Error bounds on the N1–N2 spin correlation in pyridazine

Pyridazine, C₄H₄N₂, is the planar ring N–N–CH–CH–CH–CH, numbered 1 to 6 in that order. The ring atoms lie on a circle in the yz plane, with z pointing from its centre to the middle of N1–N2 and numbers increasing from +z towards +y, and outside bonds are radial. Its bonds, and their symmetric copies, are N1–N2 = 1.32, N2–C3 = 1.33, C3–C4 = 1.40, C4–C5 = 1.39 and C–H = 1.09 Å. Ĥ is the Coulomb Hamiltonian of 6 π electrons (36 more are frozen) in 6 orbitals: π₁² π₂² π₃² of Hartree–Fock (RHF) in cc-pVDZ, and the 3 virtual π combinations closest to the STO-3G space. Its rounded integrals define a finite-basis problem, not the continuum one. Energies are in mEh, with totals counted from E(RHF) = −262.667 Eh. The Fock levels are π₁ −575 (26% each on N1 and N2), π₂ −398 (33% each on C4 and C5), π₃ −383 (32% each on C3 and C6), π₄ 180 (25% each on N1 and N2), π₅ 206 (34% each on C3 and C6) and π₆ 423 (20% each on C4 and C5). Percentages are uncertified weights of orbitals on atoms and, below, of vectors in excitations i → a of the RHF determinant (only the largest are listed).

ψ is the lowest of 92 ¹A₁ states (in C₂v), and A is the N1–N2 spin correlation, the scalar product of the π spins on the two atoms. Operators are projected on these states. Atomic orbitals are the valence STO-3G functions, projected on the active orbitals and Löwdin-orthogonalized. Enclose ⟨A⟩ in ψ from the means E, a and standard deviations σ, Δ of Ĥ, A in trial states φ: the normalized Møller–Plesset wavefunctions through a given order. A sharp floor under the second level may be used. Bounds are rounded outwards. Widths are taken from the printed bounds; other table entries, intermediate steps and diagnostics use unrounded values.

As an exception, ratios quoted in the text come from the printed numbers. Bounds on sin θ are rounded up, and the worst-case cos θ down.

On the ¹A₁ states, verified factorizations give A₋ = −0.75 ≤ A ≤ A₊ = 0.25. The determinant's Δ² = 0.323² is 12% π₁ π₂ → π₄ π₆, 12% π₃ → π₄ and 12% π₁ π₂ → π₄², and its σ² = 244² is 18% π₂ π₃ → π₄ π₅, 12% π₂² → π₄² and 12% π₁ π₃ → π₅ π₆. The second ¹A₁ level (44% π₃ → π₄), rounded down, is β = 164. A verified Cholesky factorization of Ĥ − β plus a rank-one term proves that only ψ lies below it (this step needs the whole matrix, and is not timed below).

Write ψ = φ cos θ + χ sin θ, with χ ⊥ φ. Any admixture of levels above β adds to the spread of φ's energy, so (Temple, Eckart) tan θ ≤ σ/(β − E), which for order 1 is 109.4/(164 + 59.0): at worst, sin θ = 0.441 and cos θ = 0.8975. If B ⪰ 0 has mean b in φ, Cauchy–Schwarz gives ⟨B⟩ ≥ ⟨ψ|B|φ⟩²/b ≥ (b cos θ − Δ sin θ)²/b for a positive bracket (Weinhold). Here a = −0.179 and Δ = 0.3555. For B = A + 0.75 the bracket is 0.571×0.8975 − 0.3555×0.441 = 0.356, so ⟨A⟩ ≥ −0.75 + 0.356²/0.571 ≈ −0.53. For B = 0.25 − A the bracket is 0.429×0.8975 − 0.3555×0.441 = 0.228, so ⟨A⟩ ≤ 0.25 − 0.228²/0.429 ≈ 0.13.

The same steps for each trial state, with the milliseconds taken to find it, give:
φ | dimension | ms | E | σ | a | Δ | sin θ ≤ | lower | upper
RHF | 1 | <0.1 | 0.0 | 244 | −0.144 | 0.323 | 0.831 | A₋ | A₊
order 1 | 30 | 0.2 | −59.0 | 109 | −0.179 | 0.355 | 0.441 | −0.53 | 0.13
order 2 | 87 | 0.3 | −71.2 | 61.8 | −0.197 | 0.371 | 0.255 | −0.40 | 0.00
order 3 | 92 | 0.4 | −75.1 | 36.2 | −0.207 | 0.379 | 0.150 | −0.33 | −0.09
order 4 | 92 | 0.4 | −76.3 | 20.8 | −0.213 | 0.383 | 0.0863 | −0.29 | −0.14
order 6 | 92 | 0.6 | −76.9 | 6.31 | −0.218 | 0.387 | 0.0263 | −0.239 | −0.197
order 8 | 92 | 0.8 | −76.9 | 1.64 | −0.219 | 0.388 | 0.00680 | −0.225 | −0.214

The RHF value, −0.1437, is first excluded by order 6, and order 8 proves that correlation in this space lowers ⟨A⟩ by 0.070 to 0.082. ⟨A⟩ is negative, as order 3 is the first to prove. The width at order 8 is 14% of 0.0762, the distance from RHF's −0.1437 to the uncertified true −0.2199.

Diagonalization (uncertified) gives E₀ = −76.89 and ⟨A⟩ = −0.2199, and locates the slack. For some of the trial states, the table compares the bound on sin θ that an exact E₀ would allow with the true value, and then shows what the error χ is made of and how much it changes ⟨A⟩:
φ | E − E₀ | Eckart's √((E − E₀)/(β − E₀)) | true sin θ | χ | unsigned cosine of χ and (A − a)φ | linear term, sin 2θ ⟨χ, Aφ⟩ | ⟨A⟩ − a
order 1 | 18 | 0.28 | 0.17 | 85% doubles | 0.32 | −0.038 | −0.041
order 2 | 5.6 | 0.16 | 0.096 | 77% doubles | 0.31 | −0.022 | −0.023
order 3 | 1.8 | 0.087 | 0.054 | 70% doubles | 0.30 | −0.012 | −0.013
order 4 | 0.55 | 0.048 | 0.029 | 64% doubles | 0.30 | −0.0068 | −0.0069
order 6 | 0.041 | 0.014 | 0.0074 | 48% doubles | 0.33 | −0.0019 | −0.0019

At order 2, the bound on sin θ is 2.7 times the truth: it allows for an error only 241 above E₀, while the root-mean-square excitation is 645.

With order 8's sin θ ≤ 0.00680, the same quantity at some other places (* averaged over equivalent places) is bounded too:
place | range | RHF | a | Δ | lower | upper
N2–C3* | [−0.75, 0.25] | −0.1862 | −0.2801 | 0.311 | −0.2844 | −0.2758
C3–C4* | [−0.75, 0.25] | −0.1459 | −0.2135 | 0.303 | −0.2177 | −0.2094
C4–C5 | [−0.75, 0.25] | −0.187 | −0.271 | 0.390 | −0.277 | −0.265
N1–C3* | [−0.75, 0.25] | −0.0016 | 0.0507 | 0.185 | 0.0481 | 0.0532
N1–C4* | [−0.75, 0.25] | −0.0408 | −0.0925 | 0.241 | −0.0958 | −0.0891
N1–C5* | [−0.75, 0.25] | −0.0001 | 0.0520 | 0.187 | 0.0493 | 0.0546
C3–C5* | [−0.75, 0.25] | −0.001 | 0.0483 | 0.174 | 0.0458 | 0.0507

This proves the order {N2–C3, C4–C5} < {N1–N2, C3–C4} < N1–C4 < {C3–C5, N1–C3, N1–C5}.